Bottom of the lowest band, from local energies, in a tetragonal lattice with space group P4/nbm

A particle in the infinite continuum has H = −∇² + V, where

V = 0.1 C₁ + 0.05 C₂
C₁ = cos z
C₂ = sin 2x cos y sin z − cos x sin 2y sin z

The coordinates are the phases bᵢ·r of the cell's reciprocal basis, so ∇² = ∂x² + ∂y² + 0.25∂z², with energies in units of ħ²b₁²/2m. Reciprocal vectors G = (h, j, l) have integer entries, and |G|² = h² + j² + 0.25l². Bound the least energy E₀, which is measured from V's mean.

Bounds are rounded outwards (lower ones down, upper ones up). Percentages come from the printed numbers.

Term by term V ≥ −(0.1×1 + 0.05×2) = −0.2, and subdividing the cell proves V ≥ v = −0.127. To improve on E₀ ≥ −0.127, write H = (∇ + ∇S)†·(∇ + ∇S) + ε, with S real and periodic. Here ε = V + ∇²S − |∇S|² is the local energy of exp(−S). The first term is nonnegative and annihilates exp(−S), so min ε ≤ E₀ ≤ max ε (Barta).

Build S from C₁ and C₂. Each symmetrized wave C below has −∇²C = tC, so its coefficient in ∇Cᵢ·∇Cⱼ is that in CᵢCⱼ times (tᵢ + tⱼ − t)/2.

wave | t | size at most
C₁ | 0.25 | 1
C₂ | 5.25 | 2
C₃ = cos 2z | 1 | 1
C₄ = sin x sin y | 2 | 1
C₅ = sin x sin y cos 2z | 3 | 1
C₆ = cos 2x + cos 2y | 4 | 2
C₇ = cos 2x cos 2z + cos 2y cos 2z | 5 | 2
C₈ = sin 2x cos y sin 2z − cos x sin 2y sin 2z | 6 | 2
C₉ = sin 3x sin y + sin x sin 3y | 10 | 2
C₁₀ = sin 3x sin y cos 2z + sin x sin 3y cos 2z | 11 | 2
C₁₁ = cos 4x + cos 4y | 16 | 2
C₁₂ = cos 4x cos 2z + cos 4y cos 2z | 17 | 2
C₁₃ = sin 3x sin 3y | 18 | 1
C₁₄ = sin 3x sin 3y cos 2z | 19 | 1
C₁₅ = cos 4x cos 2y + cos 2x cos 4y | 20 | 2
C₁₆ = cos 4x cos 2y cos 2z + cos 2x cos 4y cos 2z | 21 | 2

C₁² = 1/2 + (1/2) C₃, so |∇C₁|² = 1/8 − (1/8) C₃
C₁C₂ = (1/2) C₈, so ∇C₁·∇C₂ = −(1/8) C₈
C₂² = 1/4 − (1/4) C₃ − (1/4) C₄ + (1/4) C₅ + (1/8) C₆ − (1/8) C₇ − (1/4) C₉ + (1/4) C₁₀ − (1/8) C₁₁ + (1/8) C₁₂ − (1/4) C₁₃ + (1/4) C₁₄ − (1/8) C₁₅ + (1/8) C₁₆, so |∇C₂|² = 21/16 − (19/16) C₃ − (17/16) C₄ + (15/16) C₅ + (13/32) C₆ − (11/32) C₇ − (1/16) C₉ − (1/16) C₁₀ + (11/32) C₁₁ − (13/32) C₁₂ + (15/16) C₁₃ − (17/16) C₁₄ + (19/32) C₁₅ − (21/32) C₁₆

For S = s₁C₁ + s₂C₂, ε has mean −0.125 s₁² − 1.3125 s₂², and its terms include C₁ times 0.1 − 0.25 s₁ and C₂ times 0.05 − 5.25 s₂.

The coefficients 0.4 and 1/105 would make ∇²S cancel V. Tuned for a term-by-term estimate, S = 0.4 C₁ + 0.01 C₂ gives
ε = −0.02013125 − 0.0025 C₂ + 0.02011875 C₃ + 0.00010625 C₄ − 0.00009375 C₅ − 0.000040625 C₆ + 0.000034375 C₇ + 0.001 C₈ + 0.00000625 C₉ + 0.00000625 C₁₀ − 0.000034375 C₁₁ + 0.000040625 C₁₂ − 0.00009375 C₁₃ + 0.00010625 C₁₄ − 0.000059375 C₁₅ + 0.000065625 C₁₆.
The waves add up to at most 0.02810 in size, so E₀ ≥ −0.0483.

Tuned for the true minimum, S = 0.3 C₁ + 0.009 C₂ gives
ε = −0.0113563125 + 0.025 C₁ + 0.00275 C₂ + 0.0113461875 C₃ + 0.0000860625 C₄ − 0.0000759375 C₅ − 0.00003290625 C₆ + 0.00002784375 C₇ + 0.000675 C₈ + 0.0000050625 C₉ + 0.0000050625 C₁₀ − 0.00002784375 C₁₁ + 0.00003290625 C₁₂ − 0.0000759375 C₁₃ + 0.0000860625 C₁₄ − 0.00004809375 C₁₅ + 0.00005315625 C₁₆.
Subdivision proves −0.0322 ≤ ε ≤ 0.026 everywhere.

Since min ε is concave in S, it can be maximized numerically, and then proved by subdivision. The listed waves join S in order of their terms' sizes in the last ε above. The shortfall is measured from the upper end of −0.0188871 ≤ E₀ ≤ −0.0188870, which Ritz's method and a Schur complement give in 547 fully symmetric functions (the ground state is positive, so it has that symmetry).

waves in S | rounded coefficients of C₁, C₂ | E₀ ≥ | relative shortfall | time
C₁ and C₂ | 0.31, 0.009 | −0.0299 | 58% | 0.1 s
+ C₃, C₈ | 0.37, 0.010 | −0.0214 | 13% | 0.2 s
+ C₄, C₁₅, C₁₆ | 0.37, 0.010 | −0.0213 | 13% | 2.5 s
+ C₅, C₆, C₁₂, C₁₃, C₁₄ | 0.37, 0.010 | −0.0212 | 12% | 0.7 s
+ C₇, C₉, C₁₀, C₁₁ | 0.37, 0.010 | −0.0211 | 12% | 0.6 s
+ 16 more from the previous row's ε | 0.39, 0.010 | −0.018963 | 0.40% | 0.9 s

The dual of the first row minimizes the energy over densities subject only to the uncertainty relation ⟨−∇²⟩ ≥ (1/64) ⟨C₁⟩²/⟨1/8 − (1/8) C₃⟩ and those for other mixtures of C₁ and C₂. These means are uncertified:

mean of | relaxed density | ground state
C₁ | −0.48 | −0.35
C₂ | −0.021 | −0.005
−∇² | 0.018 | 0.017

Second-order perturbation theory gives −0.1²×(1/2)/0.25 − 0.05²×(1/4)/5.25 ≈ −0.02012, which is provably too low, by about 6.5% of |E₀|.